Lower bounds from smaller clusters, for charges (+2, −1, −2, +2) of masses (5, 5, 5, 1) in a plane

Four point charges move in a continuous plane, with H = Σ pᵢ²/2mᵢ + Σᵢ<ⱼ qᵢqⱼ/rᵢⱼ and ħ = 1. Particles 1 to 4 have charges +2, −1, −2, +2 and masses 5, 5, 5, 1. E is the bottom of the spectrum, at zero total momentum. Labels such as 12 name groups of particles. Bound E by splitting H.

Bounds are rounded outwards (lower ones down, upper ones up). Gaps, and percentages of them, come from the printed numbers.

If H is split into pieces, E is at least the sum of their ground energies. An attraction −g/r with kinetic energy νk²/2, where the momentum k is conjugate to the separation, has the ground energy −2g²/ν. An isolated pair has ν = 1/mᵢ + 1/mⱼ:
attracting pairs | g | ν | energy alone
12 | 2 | 0.4 | −20
13 | 4 | 0.4 | −80
24 | 2 | 1.2 | −20/3
34 | 4 | 1.2 | −80/3

Drop the repulsions (14, 23) and divide each particle's kinetic energy equally among its attractions. Rounded down, the pairs get ν₁₂ = ν₁₃ = 0.2; ν₂₄ = ν₃₄ = 0.6, so E ≥ −2[4/0.2 + 16/0.2 + 4/0.6 + 16/0.6] ≥ −266.67. Better, particle 1 gives all to 13; 2 gives all to 12; 3 gives all to 13; 4 gives 0.33 to 24 and 0.67 to 34. Then ν₁₂ = 0.2; ν₁₃ = 0.4; ν₂₄ = 0.33; ν₃₄ = 0.67, and E ≥ −2[4/0.2 + 16/0.4 + 4/0.33 + 16/0.67] ≥ −192.01.

At zero total momentum p₁ can be eliminated, and any combination Σcₙpₙ with cⱼ − cᵢ = 1 (and c₁ = 0) is conjugate to the separation of i and j. A semidefinite program picks
k₁₂ = p₂ + 0.173p₃ + 0.383p₄, ν₁₂ = 0.297
k₁₃ = 0.412p₂ + p₃ + 0.6p₄, ν₁₃ = 0.385
k₂₄ = −0.247p₂ + 0.032p₃ + 0.753p₄, ν₂₄ = 0.47
k₃₄ = 0.096p₂ − 0.077p₃ + 0.923p₄, ν₃₄ = 0.879
To three decimals, Σνk² is 0.399p₂² + 0.4p₃² + 1.198p₄² + 0.4p₂·p₃ + 0.399p₂·p₄ + 0.399p₃·p₄, and twice the kinetic energy is 0.4p₂² + 0.4p₃² + 1.2p₄² + 0.4p₂·p₃ + 0.4p₂·p₄ + 0.4p₃·p₄. Unrounded, the latter minus the former is positive semidefinite. So E ≥ −2[4/0.297 + 16/0.385 + 4/0.47 + 16/0.879] ≥ −163.48.

A triple can also keep part of a repulsion. Each takes a positive part of the kinetic form, which fixes its three ν (rounded here, with their shares of the isolated values; the rest of each is spent in triples that lack that pair). Its energy is at least inf (hφ)/φ for its Hamiltonian h and any φ > 0 (Barta). Here log φ is a polynomial of 255 terms in compactified distances, and Bernstein expansions verify the infimum. With optimized shares:
123: potential −1.78/r₁₂ − 2/r₁₃ + 1.92/r₂₃, with ν₁₂ = 0.2516 (63%), ν₁₃ = 0.2025 (51%), ν₂₃ = 0.1078 (27%). Its pair 13 alone would have −39.51, and the triple is above −39.785.
124: potential −0.22/r₁₂ − 1.16/r₂₄ + 0.28/r₁₄, with ν₁₂ = 0.08796 (22%), ν₂₄ = 0.50658 (42%), ν₁₄ = 0.21104 (18%). Its pair 24 alone would have −5.312, and the triple is above −5.392.
134: potential −2/r₁₃ − 3.84/r₃₄ + 3.72/r₁₄, with ν₁₃ = 0.1973 (49%), ν₃₄ = 0.7121 (59%), ν₁₄ = 0.4871 (41%). Its pair 34 alone would have −41.41, and the triple is above −41.999.
234: potential −0.84/r₂₄ − 0.16/r₃₄ + 0.08/r₂₃, with ν₂₄ = 0.4034 (34%), ν₃₄ = 0.2535 (21%), ν₂₃ = 0.0223 (5.6%). Its pair 24 alone would have −3.498, and the triple is above −3.958.
So E ≥ −39.785 − 5.392 − 41.999 − 3.958 ≥ −91.14.

From above, 200 correlated Gaussians give E ≤ −86.95, in ball arithmetic. Relative to that energy:
pieces | E ≥ | gap | seconds
pairs, equal shares | −266.67 | 207% | –
pairs, tuned shares | −192.01 | 121% | –
pairs, mixed momenta | −163.48 | 88% | 0.03
triples | −91.14 | 4.8% | 200
Thus −91.14 ≤ E ≤ −86.95, from the row for triples. Triples close 95% of the gap that pairs leave.

The rest is uncertified. The triples' own trial energies add up to −90.18, so up to about 23% of their gap comes from bounding them, and the rest from the splitting. With the repulsions dropped, the best triples would give about −159. In the Gaussian state the repulsion is 14.0 (14) and 8.60 (23), or 30% of the pairs' gap of 76.53. Each triple's mean in that state exceeds its bound. The last column is the loss, relative to |E|, of the best splitting without that triple and its copies.
triple | mean | excess, over all copies | loss without it
123 | −38.980 | 0.805 | 21%
124 | −4.736 | 0.656 | under 0.5%
134 | −39.773 | 2.226 | 30%
234 | −3.466 | 0.492 | under 0.5%

The relaxations' optimal ⟨1/r⟩, beside the Gaussian state's:
pairs | coupling | pairs' optimum | triples' optimum | Gaussians
12 | −2 | 26.9 | 9.1 | 4.84
13 | −4 | 41.6 | 38 | 39.5
14 | +4 | dropped | 4.7 | 3.50
23 | +2 | dropped | 6.3 | 4.30
24 | −2 | 17.0 | 8.5 | 6.76
34 | −4 | 18.2 | 6.6 | 3.82